Casimir inequalities for a spin-(1, ½, 1) Heisenberg strip with three sites, one triangle and one hexagon per cell

Each cell n ∈ ℤ has spins aₙ, bₙ and cₙ of lengths 1, ½ and 1 (ħ = 1), and

H = Σₙ [aₙ·bₙ + aₙ·cₙ + 2 (aₙ·bₙ₊₁ + bₙ·cₙ) + cₙ·aₙ₊₂].

Bound the ground-state energy per cell, e, in exact rationals by adding angular momenta.

Bounds and percentage ranges are rounded outwards (lower ends down, upper ends up), but a fraction's decimal after ≈ is rounded to the nearest. The gap and percentages come from the printed bounds.

Averaged over n, let x = ⟨aₙ·bₙ⟩, y = ⟨aₙ·cₙ⟩, z = ⟨aₙ·bₙ₊₁⟩, u = ⟨bₙ·cₙ⟩ and v = ⟨cₙ·aₙ₊₂⟩, so that e = x + y + 2z + 2u + v. A block here is two groups of spins, with one coupling inside each and one between them. The pairs in a group of total length A add up to [A(A + 1) − Σs(s + 1)]/2, and groups of lengths A ≥ B have a scalar product in [−B(A + 1), AB]. A block's lowest level is a linear inequality on the means, and a linear program combines these.

Single bonds give x ≥ −1, y ≥ −2, z ≥ −1, u ≥ −1 and v ≥ −2, so e ≥ −1 − 2 − 2 − 2 − 2 = −9.

Blocks of three spins:
- (a₁ + b₁ + c₁)² ≥ 3/4 (spin ½ or more) puts its three pairs' sum at or above (3/4 − 2×2 − 3/4)/2, so x + y + u ≥ −2 (the last optimum had −4).
- b₂·(a₁ + c₂) ≥ −½×(2 + 1), so z + u ≥ −3/2 (was −2).
- a₃·(c₁ + b₄) ≥ −1×(3/2 + 1), so z + v ≥ −5/2 (was −3).
Then e = (x + y + u) + (z + u) + (z + v) ≥ −2 − 3/2 − 5/2 = −6. An optimal point is x = −1/2, y = −1, z = −1, u = −1/2, v = −3/2. Such blocks of four, five or six gain nothing in x, y, z, u and v alone.

Bring in the uncoupled p = ⟨bₙ·aₙ₊₂⟩ and q = ⟨aₙ·aₙ₊₂⟩, which must cancel in the end:
- With a₁ + b₁ + a₃ of length ½, 3/2 or 5/2, 5 c₁·(a₁ + b₁ + a₃) + 2 (a₁·b₁ + a₁·a₃ + b₁·a₃) is at least −5 − 4 = −9, −25/2 − 1 = −27/2 or −35/2 + 4 = −27/2, so 2x + 5y + 5u + 5v + 2p + 2q ≥ −27/2.
- b₂·(a₁ + a₂) ≥ −½×(2 + 1), so x + z ≥ −3/2.
- With a₁ + b₁ of length ½ or 3/2, −3 a₃·(a₁ + b₁) + 2 a₁·b₁ is at least −3/2 − 2 = −7/2 or −9/2 + 1 = −7/2, so 2x − 3p − 3q ≥ −7/2.
Then e = (1/5)(2x + 5y + 5u + 5v + 2p + 2q) + (1/3)(x + z) + (2/15)(2x − 3p − 3q) + (2/3)z + (z + u) ≥ −27/10 − 1/2 − 7/15 − 2/3 − 3/2 = −35/6 ≈ −5.8333. An optimal point is x = −1/2, y = −5/6, z = −1, u = −1/2, v = −3/2, p = 1/2, q = 1/3.

All two-group blocks of up to six among nine consecutive spins (ordered a₁, b₁, c₁, a₂, …), with 24 unknowns, give e ≥ −5.4157 from 23 inequalities, a separate certificate that is not printed. The uncoupled p and q were picked with hindsight, by trying subsets of the means in this program's certificate.

From above, take products of blocks in which two groups at full length are coupled to their least total spin. The projection theorem gives the moments, and a bond between blocks has their product. Periods of 1, 2 and 3 cells were searched.
- Single spins, repeated every two cells: point a₁, b₁, c₂ up and c₁, a₂, b₂ down. Then x = 1/2, y = −1, z = −1/2, u = −1/2 and v = −1, so e ≤ −7/2 = −3.5.
- Pairs, repeated every two cells: couple a₂ with b₃ to total spin ½, pointing down, so that ⟨a₂·b₃⟩ = −1, ⟨aᶻ₂⟩ = −2/3 and ⟨bᶻ₃⟩ = 1/6; likewise c₂ with b₂, pointing up; point a₁ up and c₁ down. Then x = (1/6 + 1/9)/2 = 5/36, y = (−1 − 4/9)/2 = −13/18, z = (−1/6 − 1)/2 = −7/12, u = (−1/6 − 1)/2 = −7/12 and v = (−1 − 4/9)/2 = −13/18, so e ≤ −131/36 ≈ −3.6389.
- Up to five spins, repeated every two cells: couple a₁ + c₂ (spin 2) with b₂ to total spin 3/2, pointing up, so that, for example, ⟨a₁·b₂⟩ = −3/4, ⟨aᶻ₁⟩ = 9/10 and ⟨bᶻ₂⟩ = −3/10; likewise a₂ + c₃ with b₃, pointing down. Then x = 27/100, y = −81/100, z = −3/4, u = −3/4 and v = −81/100, so e ≤ −87/20 = −4.35.

Numerically, weighted clusters of 9 spins certify e ≥ −5.263 (0.1 s for the best cluster tried), and a matrix-product state of bond dimension 32 certifies e ≤ −4.886 (2 s). The gap between the rational bounds −5.4157 (from all two-group blocks) and −87/20 is 1.07, about 22% of |e| ≈ 4.886. By the numerical bounds, the rational lower bound's own error is 14 to 50% of that gap.

The matrix-product state has x = 0.2854, y = −1.1034, z = −0.7593, u = −0.6592, v = −1.2312, p = 0.3375 and q = 0.6930 (uncertified). Its excess over −35/6, which includes its own error, is the sum of each inequality's slack times its multiplier:

inequality | slack | multiplier | product
2x + 5y + 5u + 5v + 2p + 2q ≥ −27/2 | 1.1628 | 1/5 | 0.2326
x + z ≥ −3/2 | 1.0261 | 1/3 | 0.3420
2x − 3p − 3q ≥ −7/2 | 0.9793 | 2/15 | 0.1306
z ≥ −1 | 0.2407 | 2/3 | 0.1605
z + u ≥ −3/2 | 0.0815 | 1 | 0.0815

These products, from the rounded means, add up to 0.9472.

With coupling J on the x, y and v bonds, e = Jx + Jy + 2z + 2u + Jv. Keep to coupled pairs. Other blocks then matter too:
- a₃·(c₁ + b₃ + c₃) ≥ −1×(5/2 + 1), so x + y + v ≥ −7/2.

J | optimal x, y, z, u, v | e ≥
0 to 2 | −1/2, −1, −1, −1/2, −3/2 | −3 − 3J
2 to 8 | −1/2, −1, −1/2, −1/2, −2 | −2 − (7/2)J